An expectation value from energy bounds for a three-term power-law potential in four dimensions

(a) A particle in four dimensions has H = −∇² + V with V = 2r³ − 2r² − 4/r (ħ²/2m = 1). E₀ is its lowest energy with angular momentum ℓ = 2. Enclose ⟨r²⟩₀, the average in the eigenstate of energy E₀.
(b) As in (a), with V = 4r³ − 2r² − 4/r.
(c) As in (a), with V = 9r³ − 2r² − 4/r.

Bounds are rounded outwards (lower ones down, upper ones up). Gaps and percentages come from the rounded numbers as printed.

(a) Writing ψ = r²Yf(r), with Y a spherical harmonic, makes f a radial function in 8 dimensions, with ∇²f = f″ + 7f′/r and weight r⁷.

If H + λO ≥ e, then E₀ + λ⟨O⟩₀ ≥ e. With an upper bound on E₀, each sign of λ bounds ⟨O⟩₀ from one side. Here O = r². The state f = e^(−a²r²/2) has ⟨rⁿ⁺²⟩/⟨rⁿ⟩ = (n + 8)/(2a²) and ⟨r⟩ = 35√π/(32a), and kinetic energy 4a². So ⟨H⟩ = 4a² + 315√π/(32a³) − 8/a² − 5√π·a/4, which has a minimum near a = 1.37, and a = 11/8 gives E₀ ≤ 121/16 + 5040√π/1331 − 512/121 − 55√π/32 < 6.997. That decimal is used below.

For real W(r), integrating ‖f′ + Wf‖² by parts gives H = A†A + U, with A = d/dr + W and U = V + div W − W², where div W = W′ + 7W/r (it is enough to treat f that vanish near r = 0). As A†A ≥ 0, H ≥ inf U, and a number lies under U if the difference can be written with no negative term.

With λ = 1, V becomes 2r³ − r² − 4/r. For W = 19r/10 + 1/(8r),
  div W = 76/5 + 3/(4r²) and W² = 361r²/100 + 19/40 + 1/(64r²)
  U = 2r³ − 461r²/100 + 589/40 − 4/r + 47/(64r²)
  r²(U − 26/3) = 2r⁵ − 461r⁴/100 + 727r²/120 − 4r + 47/64 = (r − 5/12)²[(r − 4/3)²(2r + 9257/3900) + (16/975)(r − 19/24)²] + 259r²/43200 + r/90 ≥ 0
so H + O ≥ 26/3 > 8.66. Hence ⟨O⟩₀ ≥ (26/3 − 6.997) = 5009/3000 > 1.66.

With λ = −1, V becomes 2r³ − 3r² − 4/r. For W = 31r/12 − 31/12 + 19/(12r),
  div W = 62/3 − 217/(12r) + 19/(2r²) and W² = 961r²/144 − 961r/72 + 713/48 − 589/(72r) + 361/(144r²)
  U = 2r³ − 1393r²/144 + 961r/72 + 93/16 − 1001/(72r) + 1007/(144r²)
  r²(U − 73/16) = 2r⁵ − 1393r⁴/144 + 961r³/72 + 5r²/4 − 1001r/72 + 1007/144 = (r − 1)²[2r(r − 11/6)² + (239/144)(r − 484/239)² + 235/3824] + (1/18)(r − 3/2)² ≥ 0
so H − O ≥ 73/16 > 4.56. Hence ⟨O⟩₀ ≤ (73/16 − 6.997)/(−1) = 4869/2000 < 2.44.

So 1.66 ≤ ⟨r²⟩₀ ≤ 2.44, a gap of 76% of the observable's standard deviation (1.03). Numerically (uncertified) ⟨r²⟩₀ ≈ 2.149. On the same scale the lower bound misses it by 47%, and the upper by 28%.

(b) The state f = e^(−a²r²/2) has ⟨rⁿ⁺²⟩/⟨rⁿ⟩ = (n + 8)/(2a²) and ⟨r⟩ = 35√π/(32a), and kinetic energy 4a². So ⟨H⟩ = 4a² + 315√π/(16a³) − 8/a² − 5√π·a/4, which has a minimum near a = 1.64, and a = 13/8 gives E₀ ≤ 169/16 + 10080√π/2197 − 512/169 − 65√π/32 < 12.065. That decimal is used below.

With λ = 2, V becomes 4r³ − 4/r. For W = 18r/5 − 11/8 + 29/(40r),
  div W = 144/5 − 77/(8r) + 87/(20r²) and W² = 324r²/25 − 99r/10 + 11377/1600 − 319/(160r) + 841/(1600r²)
  U = 4r³ − 324r²/25 + 99r/10 + 34703/1600 − 1861/(160r) + 6119/(1600r²)
  r²(U − 59/4) = 4r⁵ − 324r⁴/25 + 99r³/10 + 11103r²/1600 − 1861r/160 + 6119/1600 = (r − 4/3)²[4r(r − 2/3)² + (76/25)(r − 2297/2736)² + 319/123120] + 47r/12960 + 817/77760 ≥ 0
so H + 2O ≥ 59/4 = 14.75. Hence ⟨O⟩₀ ≥ (59/4 − 12.065)/2 = 537/400 > 1.342.

With λ = −2, V becomes 4r³ − 4r² − 4/r. For W = 11r/5 + 1/(10r),
  div W = 88/5 + 3/(5r²) and W² = 121r²/25 + 11/25 + 1/(100r²)
  U = 4r³ − 221r²/25 + 429/25 − 4/r + 59/(100r²)
  r²(U − 247/30) = 4r⁵ − 221r⁴/25 + 1339r²/150 − 4r + 59/100 = (r − 11/8)²[(r − 1/4)²(4r + 1229/300) + 19r²/300 + 211r/1200] + (1/8)(r − 11/12)² + 21r/25600 + 817/921600 ≥ 0
so H − 2O ≥ 247/30 > 8.233. Hence ⟨O⟩₀ ≤ (247/30 − 12.065)/(−2) = 2299/1200 < 1.916.

So 1.342 ≤ ⟨r²⟩₀ ≤ 1.916, a gap of 79% of the observable's standard deviation (0.723). Numerically (uncertified) ⟨r²⟩₀ ≈ 1.4946. On the same scale the lower bound misses it by 21%, and the upper by 58%.

(c) The state f = e^(−a²r²/2) has ⟨rⁿ⁺²⟩/⟨rⁿ⟩ = (n + 8)/(2a²) and ⟨r⟩ = 35√π/(32a), and kinetic energy 4a². So ⟨H⟩ = 4a² + 2835√π/(64a³) − 8/a² − 5√π·a/4, which has a minimum near a = 1.97, and a = 39/20 gives E₀ ≤ 1521/100 + 13125√π/2197 − 3200/1521 − 39√π/16 < 19.375. That decimal is used below.

With λ = 5, V becomes 9r³ + 3r² − 4/r. For W = 21r/4 − 25/16 + 11/(16r),
  div W = 42 − 175/(16r) + 33/(8r²) and W² = 441r²/16 − 525r/32 + 2473/256 − 275/(128r) + 121/(256r²)
  U = 9r³ − 393r²/16 + 525r/32 + 8279/256 − 1637/(128r) + 935/(256r²)
  r²(U − 961/40) = 9r⁵ − 393r⁴/16 + 525r³/32 + 10643r²/1280 − 1637r/128 + 935/256 = (r − 13/12)²[(r − 2/3)²(9r + 111/16) + r/8 + 133/14192] + (8427/141920)(r − 295/477)² ≥ 0
so H + 5O ≥ 961/40 = 24.025. Hence ⟨O⟩₀ ≥ (961/40 − 19.375)/5 = 93/100 = 0.93.

With λ = −2, V becomes 9r³ − 4r² − 4/r. For W = 7r/2 + 1/(15r),
  div W = 28 + 2/(5r²) and W² = 49r²/4 + 7/15 + 1/(225r²)
  U = 9r³ − 65r²/4 + 413/15 − 4/r + 89/(225r²)
  r²(U − 33/2) = 9r⁵ − 65r⁴/4 + 331r²/30 − 4r + 89/225 = (r − 1/5)²[(r − 11/10)²(9r + 103/20) + 2(r − 249/200)² + 16/1875] + (1/32)(r − 283/375)² + 779/187500 ≥ 0
so H − 2O ≥ 33/2 = 16.5. Hence ⟨O⟩₀ ≤ (33/2 − 19.375)/(−2) = 23/16 < 1.438.

So 0.930 ≤ ⟨r²⟩₀ ≤ 1.438, a gap of 101% of the observable's standard deviation (0.501). Numerically (uncertified) ⟨r²⟩₀ ≈ 1.0333. On the same scale the lower bound misses it by 21%, and the upper by 81%.